Lower bounds from smaller clusters, for a biexciton with hole masses 5 and 3 and electron masses 2 and 1 in a plane

Four point charges move in a continuous plane, with H = Σ pᵢ²/2mᵢ + Σᵢ<ⱼ qᵢqⱼ/rᵢⱼ and ħ = 1. Particles 1 to 4 have charges +1, +1, −1, −1 and masses 5, 3, 2, 1. E is the bottom of the spectrum, at zero total momentum. Labels such as 13 name groups of particles. Bound E by splitting H.

Bounds are rounded outwards (lower ones down, upper ones up). Gaps, and percentages of them, come from the printed numbers.

If H is split into pieces, E is at least the sum of their ground energies. An attraction −g/r with kinetic energy νk²/2, where the momentum k is conjugate to the separation, has the ground energy −2g²/ν. An isolated pair has ν = 1/mᵢ + 1/mⱼ:
attracting pairs | g | ν | energy alone
13 | 1 | 0.7 | −20/7
14 | 1 | 1.2 | −5/3
23 | 1 | 5/6 | −2.4
24 | 1 | 4/3 | −1.5

Drop the repulsions (12, 34) and divide each particle's kinetic energy equally among its attractions. Rounded down, the pairs get ν₁₃ = 0.35; ν₁₄ = 0.6; ν₂₃ = 5/12; ν₂₄ = 2/3, so E ≥ −2[1/0.35 + 1/0.6 + 1/(5/12) + 1/(2/3)] ≥ −16.848. Better, particle 1 gives 0.92 to 13 and 0.08 to 14; 2 gives all to 23; 3 gives 0.65 to 13 and 0.35 to 23; 4 gives 0.49 to 14 and 0.51 to 24. Then ν₁₃ = 0.509; ν₁₄ = 0.506; ν₂₃ = 0.5083; ν₂₄ = 0.51, and E ≥ −2[1/0.509 + 1/0.506 + 1/0.5083 + 1/0.51] ≥ −15.739.

At zero total momentum p₁ can be eliminated, and any combination Σcₙpₙ with cⱼ − cᵢ = 1 (and c₁ = 0) is conjugate to the separation of i and j. A semidefinite program picks
k₁₃ = 0.505p₂ + p₃ + 0.305p₄, ν₁₃ = 0.568
k₁₄ = 0.289p₂ + 0.163p₃ + p₄, ν₁₄ = 0.776
k₂₃ = −0.598p₂ + 0.402p₃ − 0.19p₄, ν₂₃ = 0.631
k₂₄ = −0.346p₂ − 0.099p₃ + 0.654p₄, ν₂₄ = 0.81
To three decimals, Σνk² is 0.532p₂² + 0.699p₃² + 1.198p₄² + 0.399p₂·p₃ + 0.4p₂·p₄ + 0.398p₃·p₄, and twice the kinetic energy is 0.533p₂² + 0.7p₃² + 1.2p₄² + 0.4p₂·p₃ + 0.4p₂·p₄ + 0.4p₃·p₄. Unrounded, the latter minus the former is positive semidefinite. So E ≥ −2[1/0.568 + 1/0.776 + 1/0.631 + 1/0.81] ≥ −11.738.

A triple can also keep part of a repulsion. Each takes a positive part of the kinetic form, which fixes its three ν (rounded here, with their shares of the isolated values; the rest of each is spent in triples that lack that pair). Its energy is at least inf (hφ)/φ for its Hamiltonian h and any φ > 0 (Barta). Here log φ is a polynomial of 255 terms in compactified distances, and Bernstein expansions verify the infimum. With optimized shares:
134: potential −0.39/r₁₃ − 0.6/r₁₄ + 0.56/r₃₄, with ν₁₃ = 0.2516 (36%), ν₁₄ = 0.5210 (43%), ν₃₄ = 0.2177 (15%). Its pair 14 alone would have −1.382, and the triple is above −1.4061.
234: potential −0.31/r₂₃ − 0.54/r₂₄ + 0.44/r₃₄, with ν₂₃ = 0.2443 (29%), ν₂₄ = 0.5518 (41%), ν₃₄ = 0.1476 (9.8%). Its pair 24 alone would have −1.057, and the triple is above −1.0774.
123: potential −0.61/r₁₃ − 0.69/r₂₃ + 0.72/r₁₂, with ν₁₃ = 0.4345 (62%), ν₂₃ = 0.5533 (66%), ν₁₂ = 0.0963 (18%). Its pair 23 alone would have −1.721, and the triple is above −1.9871.
124: potential −0.4/r₁₄ − 0.46/r₂₄ + 0.28/r₁₂, with ν₁₄ = 0.5467 (46%), ν₂₄ = 0.6224 (47%), ν₁₂ = 0.0300 (5.6%). Its pair 24 alone would have −0.6799, and the triple is above −1.0879, by a smaller φ of 71 terms.
So E ≥ −1.4061 − 1.0774 − 1.9871 − 1.0879 ≥ −5.559.

From above, 200 correlated Gaussians give E ≤ −4.688, in ball arithmetic. Relative to that energy:
pieces | E ≥ | gap | seconds
pairs, equal shares | −16.848 | 259% | –
pairs, tuned shares | −15.739 | 236% | –
pairs, mixed momenta | −11.738 | 150% | 0.04
triples | −5.559 | 19% | 370
Thus −5.559 ≤ E ≤ −4.688, from the row for triples. Triples close 88% of the gap that pairs leave.

The rest is uncertified. The triples' own trial energies add up to −5.428, so up to about 15% of their gap comes from bounding them, and the rest from the splitting. With the repulsions dropped, the best triples would give about −11.1. In the Gaussian state the repulsion is 1.89 (12) and 1.75 (34), or 52% of the pairs' gap of 7.050. Each triple's mean in that state exceeds its bound. The last column is the loss, relative to |E|, of the best splitting without that triple and its copies.
triple | mean | excess, over all copies | loss without it
134 | −1.1476 | 0.2585 | 11%
234 | −0.8350 | 0.2424 | 8.3%
123 | −1.8258 | 0.1613 | 28%
124 | −0.8803 | 0.2076 | 6.2%

The relaxations' optimal ⟨1/r⟩, beside the Gaussian state's:
pairs | coupling | pairs' optimum | triples' optimum | Gaussians
12 | +1 | dropped | 1.7 | 1.89
13 | −1 | 7.04 | 4.4 | 4.60
14 | −1 | 5.15 | 3.0 | 2.49
23 | −1 | 6.34 | 3.6 | 3.26
24 | −1 | 4.94 | 2.9 | 2.66
34 | +1 | dropped | 1.3 | 1.75